Sums of squares for the gap of a 6-state chain with a matrix-product ground state

On an infinite chain with the states |0⟩, |1⟩, |2⟩, |3⟩, |4⟩, |5⟩, Ω has amplitudes ⋯A(s₁)A(s₂)⋯, where
A(0) = [[0,0,0], [1,0,0], [0,−1,0]]
A(1) = [[0,0,0], [1,0,0], [0,1,0]]
A(2) = [[0,0,2], [0,0,0], [0,0,0]]
A(3) = [[2,0,0], [0,1,0], [0,0,1]]
A(4) = [[1,0,0], [0,0,0], [0,0,1]]
A(5) = [[0,2,0], [0,0,−1], [0,0,0]]
In H = Σhᵢ, each h projects 2 adjacent sites on the kernel of their density matrix in Ω. Bound the bulk gap Δ.

All bounds are rounded outwards (lower ones down, upper ones up). The percentage width comes from the printed bounds.

The entries of A(s₁)A(s₂) give the 2-site states that occur in Ω:
(1,1): 4|33⟩ + 2|34⟩ + 2|43⟩ + |44⟩ + 2|50⟩ + 2|51⟩
(1,2): −2|20⟩ + 2|21⟩ + 4|35⟩ + 2|45⟩ + 2|53⟩
(1,3): 2|23⟩ + 2|24⟩ + 4|32⟩ + 2|42⟩ − 2|55⟩
(2,1): 2|03⟩ + |04⟩ + 2|13⟩ + |14⟩ + |30⟩ + |31⟩
(2,2): 2|05⟩ + 2|15⟩ + |33⟩ + |50⟩ − |51⟩
(2,3): 2|02⟩ + 2|12⟩ − |35⟩ − |53⟩ − |54⟩
(3,1): −|00⟩ − |01⟩ + |10⟩ + |11⟩
(3,2): −|03⟩ + |13⟩ − |30⟩ + |31⟩ − |40⟩ + |41⟩
(3,3): |05⟩ − |15⟩ + |33⟩ + |34⟩ + |43⟩ + |44⟩
They span 9 of 36 dimensions. Products of length 2 span all 3×3 matrices and 3 sites have exactly 9 zero-energy states. So on any longer stretch those differ only by their end indices, and Ω is the infinite chain's only one. The range of h, split into the parts P that it does not mix, is the orthogonal complement, spanned by these vectors:
P₁: |22⟩
P₂: |25⟩
P₃: |52⟩
P₄: |00⟩ − |01⟩; |00⟩ + |10⟩; |00⟩ + |11⟩
P₅: |02⟩ − |12⟩; |20⟩ + |21⟩; |20⟩ + |45⟩; |20⟩ + |35⟩ − |53⟩; |21⟩ − |53⟩ + |54⟩; |02⟩ + |20⟩ + |53⟩ + |54⟩
P₆: |04⟩ − |14⟩; |40⟩ + |41⟩; |03⟩ − |04⟩ − |30⟩; |04⟩ − |13⟩ + |31⟩; |04⟩ − |30⟩ + |40⟩; |14⟩ − |31⟩ − |40⟩
P₇: |34⟩ − |43⟩; |33⟩ − |34⟩ − |50⟩; |05⟩ − |15⟩ − |34⟩ − |43⟩ + |50⟩ + |51⟩; |15⟩ − |33⟩ + 2|44⟩ + |51⟩; |05⟩ + |43⟩ − 2|44⟩ − |50⟩ + |51⟩
P₈: |23⟩ − |24⟩; |23⟩ − |42⟩; |23⟩ + |55⟩; |24⟩ − |32⟩ + |42⟩

The transfer map E(X) = ΣA(s)XA(s)ᵀ is [[5,4,4], [2,1,1], [0,2,2]] on X₁₁,X₂₂,X₃₃, [[2,−2], [0,1]] on X₁₂,X₂₃ (likewise transposed) and 3 on X₁₃ (likewise transposed). From x(x − 1)³(x − 2)²(x − 3)²(x − 7) = 0 its top eigenvalue is λ = 7, with left eigenvector L = diag(1, 1, 1) and right R = diag(14, 5, 2). The next in modulus is 3, so the correlation length is 1.18.

One site has density matrix [[19,9,0,0,0,0], [9,19,0,0,0,0], [0,0,8,0,0,0], [0,0,0,63,30,0], [0,0,0,30,16,0], [0,0,0,0,0,22]]/147. A single mode Σₓe^(ikx)(Oₓ − ⟨O⟩)Ω is orthogonal to Ω, so Δ is at most its energy f/S, where f and S are the Fourier sums over all x of ⟨O₀†HOₓ⟩ and of the connected Cₓ = ⟨O₀†Oₓ⟩. The 9 best distinct bounds from the |s⟩⟨t| (all of these have ⟨O⟩ = 0), with k the best multiple of π/2 or π/3 for each O:
O | C₀, C₁, C₂ | f | k | S | Δ ≤
|0⟩⟨3| | 3/7, 11/343, 71/7203 | 0.510 − 0.138 cos k | 0 | 164/315 | 0.715
|0⟩⟨4| | 16/147, 0, 0 | 0.1343 − 0.05097 cos k | 0 | 16/147 | 0.766
|1⟩⟨3| | 3/7, 11/343, 17/2401 | 0.5091 − 0.1366 cos k | 0 | 376/735 | 0.729
|1⟩⟨4| | 16/147, 0, 0 | 0.1345 − 0.05334 cos k | 0 | 16/147 | 0.746
|2⟩⟨3| | 3/7, 16/1029, 16/2401 | 0.5288 − (367/2058) cos k | 0 | 71/147 | 0.726
|2⟩⟨4| | 16/147, 8/1029, 8/2401 | 0.13195 − (79/2058) cos k | 0 | 20/147 | 0.688
|3⟩⟨0| | 19/147, 11/343, 71/7203 | 0.1607 + 0.01801 cos k | 0 | 488/2205 | 0.808
|3⟩⟨2| | 8/147, 16/1029, 16/2401 | 0.0525 + 0.00206 cos k | 0 | 16/147 | 0.502
|3⟩⟨5| | 22/147, 2/49, 2/147 | 0.172 + 0.0263 cos k | 0 | 596/2205 | 0.734
Optimizing a plane wave of one tensor B that replaces the A's on 1, 2 sites (45, 270 parameters, 0.1 s) gives Δ ≤ 0.181, 0.148 at k = 0.

Lower bounds. Let εₘ be the least nonzero level of m consecutive terms with open ends. Terms more than 1 apart commute, so their products are ≥ 0, and ‖h‖ ≤ 1. Squaring the block and adding its translates, as Knabe did, then gives Δ ≥ (mεₘ − 1)/(m − 1), which no length below makes positive. More flexibly, a semidefinite program makes Σᵢⱼhᵢhⱼ/(m − |i − j|) − γΣhᵢ/m + Y⊗1 − 1⊗Y ≥ 0 on the block, where Y acts on the excited states of m − 1 terms, within each class of strings that they connect. Over all translates Y cancels and only distant products are missing, so H² ≥ γH and Δ ≥ γ.
m | largest matrix | εₘ ≥ | unknowns in Y | γ | seconds
2 | 44 | 0.1380 | 76 | fails (≈ −0.25) | 0.08
3 | 232 | 0.1431 | 3254 | 0.101 | 13

What mattered at m = 3. Each version of that inequality is limited by a worst block state (uncertified), whose products at distance 0, 1, … add up to about the best γ, in units of its energy. With Y = 0 it has 27, 53, 20% of its energy on successive terms, whereas Y forces equal shares.
version | % of its energy in the leading parts of h | products by distance | γ
Y = 0 | P₆: 39, P₇: 37, P₄: 17, P₅: 7 | 1.000, −1.302, 0.067 | none
no products beyond distance 1 | P₆: 46, P₇: 25, P₄: 22, P₅: 7, the rest: <1 | 1.000, −1.100 | none
full | P₆: 48, P₇: 26, P₄: 23, P₅: 3, the rest: <1 | 1.000, −0.982, 0.084 | 0.101
The best trial state puts ≈0, ≈0, ≈0, 25, 1, 52, 22, ≈0% of its energy in P₁, P₂, P₃, P₄, P₅, P₆, P₇, P₈.

So 0.101 ≤ Δ ≤ 0.148, a width of 32% of the upper bound. A ring of 5 sites has gap 0.150 (uncertified), but these bounds are for the infinite chain.